Completing the square for a quadratic-plus-quartic potential on the line

(a) A particle on the line has H = −d²/dx² + V with V = 2x⁴ + 4x² (ħ²/2m = 1). E₀ is its lowest energy among odd states. Bound E₀ from below by factorizing H, and from above by a trial state.
(b) As in (a), with V = 4x⁴ + 4x².

Bounds are rounded outwards (lower ones down, upper ones up). Gaps, and the percentages by which bounds miss, come from the rounded numbers as printed.

(a) Writing ψ = xf(|x|) makes f a radial function in 3 dimensions, with ∇²f = f″ + 2f′/x and weight x². Below, x stands for |x|.

For real W(x), integrating ‖f′ + Wf‖² by parts gives H = A†A + U, with A = d/dx + W and U = V + div W − W², where div W = W′ + 2W/x (it is enough to treat f that vanish near x = 0). As A†A ≥ 0, E₀ ≥ inf U, and a number lies under U if the difference can be written with no negative term.

With W = ax, U = 2x⁴ + (4 − a²)x² + 3a, and inf U is largest near a = 2.53. For W = 5x/2,
  div W = 15/2 and W² = 25x²/4
  U = 2x⁴ − 9x²/4 + 15/2
  U − 41/6 = 2x⁴ − 9x²/4 + 2/3 = 2(x² − 9/16)² + 13/384 ≥ 0
so E₀ ≥ 41/6 > 6.833.

With W = bx² + ax, U = (2 − b²)x⁴ − 2abx³ + (4 − a²)x² + 4bx + 3a, and inf U is largest near a = 2.36 and b = 0.328. For W = 9x²/25 + 59x/25,
  div W = 36x/25 + 177/25 and W² = 81x⁴/625 + 1062x³/625 + 3481x²/625
  U = 1169x⁴/625 − 1062x³/625 − 981x²/625 + 36x/25 + 177/25
  U − 177/25 = x(x − 7/8)²(1169x/625 + 287/500) + x(x − 1)² + 23x²/8000 + 17x/32000 ≥ 0
so E₀ ≥ 177/25 = 7.08.

Upper bound. The mean energy of any trial state is at least E₀. The state f = e^(−ax²/2) has ⟨xⁿ⁺²⟩/⟨xⁿ⟩ = (n + 3)/(2a), and kinetic energy 3a/2. So ⟨H⟩ = 3a/2 + 15/(2a²) + 6/a, which has a minimum near a = 2.76, and a = 8/3 gives E₀ ≤ 4 + 135/128 + 9/4 = 935/128 < 7.305.

A more flexible state does better. Take f = (1 + 3x²/5)φ with φ = e^(−7x²/4), so that f′/φ = −21x³/10 − 23x/10. Averaging over the normalized φ², ⟨xⁿ⁺²⟩/⟨xⁿ⟩ = (n + 3)/7, so ⟨x²⟩ = 3/7, ⟨x⁴⟩ = 15/49, ⟨x⁶⟩ = 15/49 and ⟨x⁸⟩ = 135/343. Then
  norm = ⟨9x⁴/25 + 6x²/5 + 1⟩ = 27/245 + 18/35 + 1 = 398/245
  kinetic = ⟨441x⁶/100 + 483x⁴/50 + 529x²/100⟩ = 27/20 + 207/70 + 1587/700 = 2301/350
  potential = ⟨18x⁸/25 + 96x⁶/25 + 34x⁴/5 + 4x²⟩ = 486/1715 + 288/245 + 102/49 + 12/7 = 9012/1715
and E₀ ≤ (2301/350 + 9012/1715)/(398/245) < 7.282.

So 7.080 ≤ E₀ ≤ 7.282, a gap of 2.8% of the height above the bottom of the well. Numerically (uncertified) E₀ ≈ 7.2790. On the same scale the lower bounds 6.833 and 7.080 miss it by 6.1% and 2.7%, and the upper bounds 7.305 and 7.282 by 0.36% and 0.041%. In the numerical state, and for the last W, ⟨A†A⟩ makes up 2% of E₀ − 177/25 and ⟨U − 177/25⟩ the other 98%.

(b) With W = ax, U = 4x⁴ + (4 − a²)x² + 3a, and inf U is largest near a = 2.86. For W = 3x,
  div W = 9 and W² = 9x²
  U = 4x⁴ − 5x² + 9
  U − 119/16 = 4x⁴ − 5x² + 25/16 = 4(x² − 5/8)² ≥ 0
so E₀ ≥ 119/16 = 7.4375.

With W = bx² + ax, U = (4 − b²)x⁴ − 2abx³ + (4 − a²)x² + 4bx + 3a, and inf U is largest near a = 2.61 and b = 0.533. For W = x²/2 + 21x/8,
  div W = 2x + 63/8 and W² = x⁴/4 + 21x³/8 + 441x²/64
  U = 15x⁴/4 − 21x³/8 − 185x²/64 + 2x + 63/8
  U − 39/5 = 15x⁴/4 − 21x³/8 − 185x²/64 + 2x + 3/40 = (x − 4/5)²(15x²/4 + 27x/8 + 7/64) + 3x/200 + 1/200 ≥ 0
so E₀ ≥ 39/5 = 7.8.

Upper bound. The state f = e^(−ax²/2) has ⟨xⁿ⁺²⟩/⟨xⁿ⟩ = (n + 3)/(2a), and kinetic energy 3a/2. So ⟨H⟩ = 3a/2 + 15/a² + 6/a, which has a minimum near a = 3.20, and a = 10/3 gives E₀ ≤ 5 + 27/20 + 9/5 = 163/20 = 8.15.

A more flexible state does better. Take f = (1 + 4x²/5)φ with φ = e^(−21x²/10), so that f′/φ = −84x³/25 − 13x/5. Averaging over the normalized φ², ⟨xⁿ⁺²⟩/⟨xⁿ⟩ = 5(n + 3)/42, so ⟨x²⟩ = 5/14, ⟨x⁴⟩ = 125/588, ⟨x⁶⟩ = 625/3528 and ⟨x⁸⟩ = 3125/16464. Then
  norm = ⟨16x⁴/25 + 8x²/5 + 1⟩ = 20/147 + 4/7 + 1 = 251/147
  kinetic = ⟨7056x⁶/625 + 2184x⁴/125 + 169x²/25⟩ = 2 + 26/7 + 169/70 = 569/70
  potential = ⟨64x⁸/25 + 224x⁶/25 + 52x⁴/5 + 4x²⟩ = 500/1029 + 100/63 + 325/147 + 10/7 = 17635/3087
and E₀ ≤ (569/70 + 17635/3087)/(251/147) < 8.1063.

So 7.8000 ≤ E₀ ≤ 8.1063, a gap of 3.8% of the height above the bottom of the well. Numerically (uncertified) E₀ ≈ 8.10386. On the same scale the lower bounds 7.4375 and 7.8000 miss it by 8.2% and 3.7%, and the upper bounds 8.1500 and 8.1063 by 0.57% and 0.030%. In the numerical state, and for the last W, ⟨A†A⟩ makes up 5% of E₀ − 39/5 and ⟨U − 39/5⟩ the other 95%.